Slicing a valley into transverse oscillators

A particle in two dimensions has H = −∇² + V with V = 3x² + 9x²y² (ħ²/2m = 1). E₀ is its lowest energy. Bound E₀ from below by solving for y at fixed x, and from above by a trial state.

Bounds are rounded outwards (lower ones down, upper ones up). Gaps and percentages come from the rounded numbers as printed.

At fixed x the y oscillator has energy at least 3|x|. So E₀ is at least the lowest level of a particle on the line, for which now V = 3x² + 3x on x > 0, reflected evenly. Its ground state is even, so work on x > 0. For real W(x), integrating ‖ψ′ + Wψ‖² by parts gives H = A†A + U, with A = d/dx + W and U = V + W′ − W² (W(0) = 0 leaves no boundary term). As A†A ≥ 0, E₀ ≥ inf U, and a number lies under U if the difference can be written with no negative term.

With W = ax, U = (3 − a²)x² + 3x + a, and inf U is largest near a = 1.73. For W = 5x/3,
  W′ = 5/3 and W² = 25x²/9
  U = 2x²/9 + 3x + 5/3
  U − 5/3 = 2x²/9 + 3x ≥ 0
so E₀ ≥ 5/3 > 1.66.

Upper bound, in the plane. Under ψ², let x and y be independent Gaussians with variances α and β, and means 0. The Gaussian has ⟨H⟩ = 1/(4α) + 1/(4β) + 3α + 9αβ, and α = 1/5 and β = 2/5 give E₀ ≤ 5/4 + 5/8 + 3/5 + 18/25 = 639/200 < 3.20.

So 1.66 ≤ E₀ ≤ 3.20, a gap of 50% of the zero-point energy. Numerically (uncertified) E₀ ≈ 3.097. On the same scale the lower bound misses it by 46%, and the upper by 3.3%. The problem on the line has its level near 2.914, so slicing causes 13% of the best lower bound's miss.